Two-sided bounds on the π ionization energies of tetracene

Tetracene, C₁₈H₁₂, has the SMILES c1ccc2cc3cc4ccccc4cc3cc2c1, whose order numbers its heavy atoms. It is held planar, with these (y, z) in Å and their images under y → −y and z → −z: C1 (−0.72, −4.89), C3 (1.41, −3.71), C4 (0.73, −2.45), C5 (1.41, −1.24), C6 (0.73, 0). Hydrogens lie on the outer bisectors, with C–H = 1.09 Å. Ĥ is the Coulomb Hamiltonian of 8 of its 18 valence π electrons (112 electrons in all are frozen) in 9 orbitals: π₆² π₇² π₈² π₉² of Hartree–Fock (RHF) in 6-31G, and the lowest 5 of the 9 virtual π combinations closest to the STO-3G space. Its rounded integrals define a finite-basis problem, not the continuum one. Energies are in eV, with totals counted from E(RHF) = −688.392 Eh. The Fock levels are π₆ −10.26, π₇ −8.51, π₈ −8.20 (14% each on C15 and C6), π₉ −6.35, π₁₀ 2.80, π₁₁ 5.07 (14% each on C15 and C6), π₁₂ 5.40, π₁₃ 7.57 and π₁₄ 7.79. Percentages are uncertified weights of orbitals on atoms and, below, of vectors in excitations i → a of the RHF determinant (only the largest are listed).

ψ is the lowest of 1368 ¹Ag states (in D₂h). Bound the vertical ionization energies I₁ ≤ I₂ ≤ …, counted within each symmetry, to ²Au, ²B₃u and ²B₁g states of C₁₈H₁₂⁺ in the same orbitals, with trial spaces of up to n + 1 holes and n particles (1h, 2h1p, …) and sharp floors under higher levels. Bounds are rounded outwards. Widths are taken from the printed bounds; other table entries, intermediate steps and diagnostics use unrounded values.

As exceptions, the intervals for I + ε and comparisons between bounds come from the printed numbers. In the tables, the Ritz value θ₁ is an upper bound, and so is rounded up.

A converged Temple bound fixes ψ's energy at −1.3144. Counted from there, Ritz values θ_j are upper bounds on I_j. Let W be the Gram matrix of their residuals, with W₁₁ = σ₁². Let β_m be level m + 1, rounded down after an untimed diagonalization and proved by a Cholesky factorization, so that I_(m+1) ≥ β_m. If θ_m < β_m, the eigenvalues of the m×m matrix θ_j δ_jk − W_jk/√((β_m − θ_j)(β_m − θ_k)) are lower bounds on I₁ to I_m (Lehmann; Temple for m = 1).

²Au has 1512 states, beginning with 93% π₉ hole, 87% π₆ hole, 38% π₇ π₈ → π₁₀ and 41% π₇ π₉ → π₁₁, and β₁ = 10.09, β₂ = 14.15 and β₃ = 14.67. The bare π₉ hole has θ = 6.353 + 1.314, and 23% of its variance is from 2h1p terms; its largest part is 8.5% π₇ π₈ π₉ → π₁₁ π₁₂. At 2h1p, θ₁ = 7.240, θ₂ = 11.120, W₁₁ = 15.86, W₂₂ = 17.50 and |W₁₂| = 0.2459. Temple gives I₁ ≥ 7.240 − 15.86/(10.09 − 7.240) ≈ 1.67. For m = 2 the diagonal is 7.240 − 15.86/6.910 = 4.94 and 11.120 − 17.50/3.030 = 5.34, and the coupling 0.2459/√(6.910×3.030) = 0.0537, so I₁ ≥ 4.93 and I₂ ≥ 5.35.
space | size | ms | θ₁ | σ₁ | I₁ ≥ (m = 1) | I₁ ≥ (m = 2) | I₁ ≥ (m = 3) | I₂ without β₁
1h | 2 | 5 | 7.67 | 4.72 | −1.52 | 3.04 | – | [4.23, 11.58]
2h1p | 20 | 7 | 7.25 | 3.98 | 1.67 | 4.93 | – | [5.35, 11.12]
3h2p | 158 | 11 | 6.48 | 1.32 | 5.99 | 6.25 | −298 | [9.56, 10.19]
4h3p | 544 | 41 | 6.446 | 0.849 | 6.247 | 6.352 | 6.357 | [9.87, 10.14]
5h4p | 1074 | 210 | 6.4269 | 0.163 | 6.4195 | 6.4233 | 6.4236 | [10.085, 10.098]
6h5p | 1404 | 690 | 6.4265 | 0.0762 | 6.4248 | 6.4256 | 6.4257 | [10.0929, 10.0965]
At 2h1p, m = 2 is 2.4 times as tight as Temple. At 3h2p, m = 3 is 620 times looser than Temple.

²B₃u has 1512 states, beginning with 92% π₈ hole, 48% π₉² → π₁₂, 79% π₇ π₉ → π₁₀ and 45% π₇ π₉ → π₁₀, and β₁ = 12.15, β₂ = 12.72 and β₃ = 14.89. The bare π₈ hole has θ = 8.205 + 1.314, and 6.5% of its variance is from 2h1p terms; its largest part is 8.5% π₆ π₇ π₈ → π₁₂ π₁₃. At 2h1p, Temple gives I₁ ≥ 9.393 − 4.105²/(12.15 − 9.393) ≈ 3.28.
space | size | ms | θ₁ | σ₁ | I₁ ≥ (m = 1) | I₁ ≥ (m = 2) | I₁ ≥ (m = 3)
1h | 1 | 3 | 9.52 | 4.27 | 2.58 | – | –
2h1p | 21 | 8 | 9.40 | 4.10 | 3.28 | – | −1.98
3h2p | 156 | 10 | 8.45 | 1.22 | 8.04 | −84.16 | 6.62
4h3p | 546 | 35 | 8.43 | 1.05 | 8.13 | 8.17 | 8.25
5h4p | 1071 | 200 | 8.3960 | 0.160 | 8.3890 | 8.3899 | 8.3919
6h5p | 1407 | 590 | 8.3957 | 0.115 | 8.3921 | 8.3925 | 8.3935
At 5h4p, m = 3 is 1.7 times as tight as Temple. At 3h2p, m = 2 is 230 times looser than Temple.

²B₁g has 1512 states, beginning with 89% π₇ hole, 66% π₈ π₉ → π₁₀, 50% π₉² → π₁₁ and 68% π₈ π₉ → π₁₀, and β₁ = 12.44, β₂ = 13.07 and β₃ = 14.67. The bare π₇ hole has θ = 8.512 + 1.314, and 17% of its variance is from 2h1p terms; its largest part is 13% π₇ π₈ π₉ → π₁₀ π₁₁. At 2h1p, Temple gives I₁ ≥ 9.368 − 4.045²/(12.44 − 9.368) ≈ 4.04.
space | size | ms | θ₁ | σ₁ | I₁ ≥ (m = 1) | I₁ ≥ (m = 2) | I₁ ≥ (m = 3)
1h | 1 | 4 | 9.83 | 4.66 | 1.52 | – | –
2h1p | 21 | 7 | 9.37 | 4.05 | 4.04 | – | −15.74
3h2p | 156 | 12 | 8.53 | 1.46 | 7.97 | −50.76 | 5.69
4h3p | 546 | 47 | 8.48 | 0.964 | 8.23 | 8.27 | 8.32
5h4p | 1071 | 250 | 8.4465 | 0.198 | 8.4367 | 8.4379 | 8.4401
6h5p | 1407 | 550 | 8.4459 | 0.0972 | 8.4434 | 8.4437 | 8.4443
At 6h5p, m = 3 is 1.6 times as tight as Temple. At 3h2p, m = 2 is 110 times looser than Temple.

The best bounds, including those from β, compare with Koopmans' theorem (ε is the Fock level, as rounded) as follows, for the distinct tabulated levels enclosed to within 2 eV:
state | largest part | I | width/I | Koopmans' −ε | I + ε
1 ²Au | 93% π₉ hole | [6.4257, 6.4265] | 0.012% | 6.35 | [0.0757, 0.0765]
1 ²B₃u | 92% π₈ hole | [8.3935, 8.3957] | 0.026% | 8.20 | [0.1935, 0.1957]
1 ²B₁g | 89% π₇ hole | [8.4443, 8.4459] | 0.019% | 8.51 | [−0.0657, −0.0641]
2 ²Au | 87% π₆ hole | [10.0929, 10.0965] | 0.036% | 10.26 | [−0.1671, −0.1635]